Onsager's bound for Bh³³⁺

In atomic units and in the continuum, 74 electrons around a fixed charge 107 have H = Σ (pᵢ²/2 − 107/rᵢ) + Σ 1/rᵢⱼ, with 2701 pairs. Bound the lowest energy E.

Final and intermediate bounds are rounded outwards (lower ones down, upper ones up), with their coefficients rounded in the safe direction. Gaps and percentages come from the printed numbers.

1. Bare shells. The repulsion is positive and can be dropped. The levels −11449/(2n²), with 2n² places each, fill as 2, 8, 18, 32, 14, so E ≥ −(11449/2)·(2 + 8/4 + 18/9 + 32/16 + 14/25) ≥ −49010.

2. Screened shells. Let v = δ/(e^(δr) − 1). Lowering the centrifugal 1/r² to v² + δv makes −107v solvable (Eckart), with levels −(107/n − nδ/2)²/2 for all ℓ < n. Once n²δ ≥ 214 a level counts as 0, which is higher. Their filled sum is at least
S = −(107 − δ/2)² − 4(107/2 − δ)² − 9(107/3 − 3δ/2)² − 16(107/4 − 2δ)² = −45796 + 3210δ − 177δ²/2, if δ ≥ 8.56, which unbinds n = 5 and leaves 14 of the 74 at zero energy.
A cloud with potential Q(1/r − v) turns p²/2 − 107/r into Q/107 of the screened operator plus 1 − Q/107 of the bare one, and each is filled separately.

3. Onsager's inequality. The kernel (1 − e^(−μr))/r < 1/r is positive definite, and completing its square about a potential u(r)/r with u(0) = 0 gives Σ 1/rᵢⱼ ≥ Σ u(rᵢ)/rᵢ − ½∫(u′² + u″²/μ²)dr − 37μ. For u = Q(1 − rv) the integral term is Q²(δ + δ³/(5μ²))(15 − π²)/36, and (15 − π²)/36 < 1/7. The best μ/δ is near (2Q²/1295)^(1/3). Here and below, the rows show the best Q from a scan of integers, and a few others.
Q = 37, μ = 1.3δ: E ≥ (37/107)S − (70/107)·49010 − (1369/7 + 1369/(35·1.3²) + 74·1.3/2)δ ≥ −47900 + 843.1δ − 30.61δ², at least −42100 for δ = 14.
Q = 55, μ = 1.7δ: E ≥ (55/107)S − (52/107)·49010 − (3025/7 + 3025/(35·1.7²) + 74·1.7/2)δ ≥ −47360 + 1125δ − 45.50δ², at least −40420 for δ = 12.
Q = 74, μ = 2δ: E ≥ (74/107)S − (33/107)·49010 − (5476/7 + 5476/(35·2²) + 74·2/2)δ ≥ −46790 + 1324δ − 61.21δ², at least −39640 for δ = 11.
Q = 82, μ = 2.2δ: E ≥ (82/107)S − (25/107)·49010 − (6724/7 + 6724/(35·2.2²) + 74·2.2/2)δ ≥ −46550 + 1378δ − 67.83δ², at least −39560 for δ = 10.

4. A trial state. For this bound, take the filling 1s² 2p⁶ 2s² 3d¹⁰ 3s² 3p⁶ 4f¹⁴ 4s² 4p⁶ 4d¹⁰ 5g¹⁴, which needn't be the atom's own. Average over determinants and drop exchange. By Newton's theorem each pair repels by at most ⟨1/r⟩ of its later member, so each subshell sees a point charge Z* and can be hydrogenic. Within a nodeless one there is a further factor 1 − C(4n, 2n)/16ⁿ, at most 5/8 for 1s, 0.73 for 2p, 0.78 for 3d, 0.81 for 4f and 0.83 for 5g. Some combination of hydrogenic 3d and 4d is orthogonal to the 3d already chosen, and serves as 4d with energy at most −Z*²/32; likewise for 2s, 3s, 3p, 4s and 4p.
1s²: Z* = 107 − 5/16 = 106.6875, energy −2·106.6875²/2 ≤ −11382
2p⁶: Z* = 107 − 2 − 2.5·0.73 = 103.175, energy −6·103.175²/8 ≤ −7983
2s²: Z* = 107 − 8 − 0.5 = 98.5, energy −2·98.5²/8 ≤ −2425
3d¹⁰: Z* = 107 − 10 − 4.5·0.78 = 93.49, energy −10·93.49²/18 ≤ −4855
3s²: Z* = 107 − 20 − 0.5 = 86.5, energy −2·86.5²/18 ≤ −831
3p⁶: Z* = 107 − 22 − 2.5 = 82.5, energy −6·82.5²/18 ≤ −2268
4f¹⁴: Z* = 107 − 28 − 6.5·0.81 = 73.735, energy −14·73.735²/32 ≤ −2378
4s²: Z* = 107 − 42 − 0.5 = 64.5, energy −2·64.5²/32 ≤ −260
4p⁶: Z* = 107 − 44 − 2.5 = 60.5, energy −6·60.5²/32 ≤ −686
4d¹⁰: Z* = 107 − 50 − 4.5 = 52.5, energy −10·52.5²/32 ≤ −861
5g¹⁴: Z* = 107 − 60 − 6.5·0.83 = 41.605, energy −14·41.605²/50 ≤ −484
The sum is −34413, and rounding up, E ≤ −34410.

Result: −39560 ≤ E ≤ −34410. Relative to the trial state's total binding, 34410, the gaps are 42.4% (no repulsion) and 15.0% (Onsager). Screening with Q = 82 closes 64.7% of the first gap.

Uncertified slack: at Q = 82 and δ = 10 the true one-particle levels are 1s² −5324, 2s² −1059, 2p⁶ −1053, 3s² −311, 3p⁶ −306, 3d¹⁰ −294, 4s² −96, 4p⁶ −92, 4d¹⁰ −82, 4f¹⁴ −66, 5s² −36, 5p⁶ −33, 5d⁶ −28. They sum to about −27408, against (82/107)S − (25/107)·49010 ≈ −28729, so step 2 loses 1321. A numerical mean field with exchange gives −36257, which is 1847 below the trial bound. That leaves 1982 of the gap 5150 to Onsager's step and that estimate's own error.

Rescaling step 1 shows that a state with kinetic energy T has a nuclear attraction of at most 2√(49010T). In the state of energy E, T = −E ≥ 34410 by the virial theorem, and the repulsion is the attraction less 2T. That falls with T here, so ⟨Σ 1/rᵢⱼ⟩ ≤ 2√(49010·34410) − 2·34410 ≤ 13400.

Second case. Onsager's bound for Mt³⁵⁺. 74 electrons around a fixed charge 109 have H = Σ (pᵢ²/2 − 109/rᵢ) + Σ 1/rᵢⱼ, with 2701 pairs.

1. Bare shells. The levels −11881/(2n²), with 2n² places each, fill as 2, 8, 18, 32, 14, so E ≥ −(11881/2)·(2 + 8/4 + 18/9 + 32/16 + 14/25) ≥ −50860.

2. Screened shells. Their filled sum is at least
S = −(109 − δ/2)² − 4(109/2 − δ)² − 9(109/3 − 3δ/2)² − 16(109/4 − 2δ)² = −47524 + 3270δ − 177δ²/2, if δ ≥ 8.72, which unbinds n = 5 and leaves 14 of the 74 at zero energy.

3. Onsager's inequality. The kernel (1 − e^(−μr))/r < 1/r is positive definite, and completing its square about a potential u(r)/r with u(0) = 0 gives Σ 1/rᵢⱼ ≥ Σ u(rᵢ)/rᵢ − ½∫(u′² + u″²/μ²)dr − 37μ. The best μ/δ is near (2Q²/1295)^(1/3).
Q = 37, μ = 1.3δ: E ≥ (37/109)S − (72/109)·50860 − (1369/7 + 1369/(35·1.3²) + 74·1.3/2)δ ≥ −49730 + 843.1δ − 30.05δ², at least −43820 for δ = 14.
Q = 55, μ = 1.7δ: E ≥ (55/109)S − (54/109)·50860 − (3025/7 + 3025/(35·1.7²) + 74·1.7/2)δ ≥ −49180 + 1125δ − 44.66δ², at least −42110 for δ = 13.
Q = 74, μ = 2δ: E ≥ (74/109)S − (35/109)·50860 − (5476/7 + 5476/(35·2²) + 74·2/2)δ ≥ −48600 + 1324δ − 60.09δ², at least −41310 for δ = 11.
Q = 83, μ = 2.2δ: E ≥ (83/109)S − (26/109)·50860 − (6889/7 + 6889/(35·2.2²) + 74·2.2/2)δ ≥ −48320 + 1383δ − 67.39δ², at least −41230 for δ = 10.

4. A trial state.
1s²: Z* = 109 − 5/16 = 108.6875, energy −2·108.6875²/2 ≤ −11812
2p⁶: Z* = 109 − 2 − 2.5·0.73 = 105.175, energy −6·105.175²/8 ≤ −8296
2s²: Z* = 109 − 8 − 0.5 = 100.5, energy −2·100.5²/8 ≤ −2525
3d¹⁰: Z* = 109 − 10 − 4.5·0.78 = 95.49, energy −10·95.49²/18 ≤ −5065
3s²: Z* = 109 − 20 − 0.5 = 88.5, energy −2·88.5²/18 ≤ −870
3p⁶: Z* = 109 − 22 − 2.5 = 84.5, energy −6·84.5²/18 ≤ −2380
4f¹⁴: Z* = 109 − 28 − 6.5·0.81 = 75.735, energy −14·75.735²/32 ≤ −2509
4s²: Z* = 109 − 42 − 0.5 = 66.5, energy −2·66.5²/32 ≤ −276
4p⁶: Z* = 109 − 44 − 2.5 = 62.5, energy −6·62.5²/32 ≤ −732
4d¹⁰: Z* = 109 − 50 − 4.5 = 54.5, energy −10·54.5²/32 ≤ −928
5g¹⁴: Z* = 109 − 60 − 6.5·0.83 = 43.605, energy −14·43.605²/50 ≤ −532
The sum is −35925, and rounding up, E ≤ −35920.

Result: −41230 ≤ E ≤ −35920. Relative to the trial state's total binding, 35920, the gaps are 41.6% (no repulsion) and 14.8% (Onsager). Screening with Q = 83 closes 64.5% of the first gap.

Uncertified slack: at Q = 83 and δ = 10 the true one-particle levels are 1s² −5535, 2s² −1108, 2p⁶ −1102, 3s² −330, 3p⁶ −324, 3d¹⁰ −312, 4s² −104, 4p⁶ −99, 4d¹⁰ −90, 4f¹⁴ −74, 5s² −39, 5p⁶ −36, 5d⁶ −31. They sum to about −28840, against (83/109)S − (26/109)·50860 ≈ −30159, so step 2 loses 1319. A numerical mean field with exchange gives −37829, which is 1909 below the trial bound. That leaves 2082 of the gap 5310 to Onsager's step and that estimate's own error.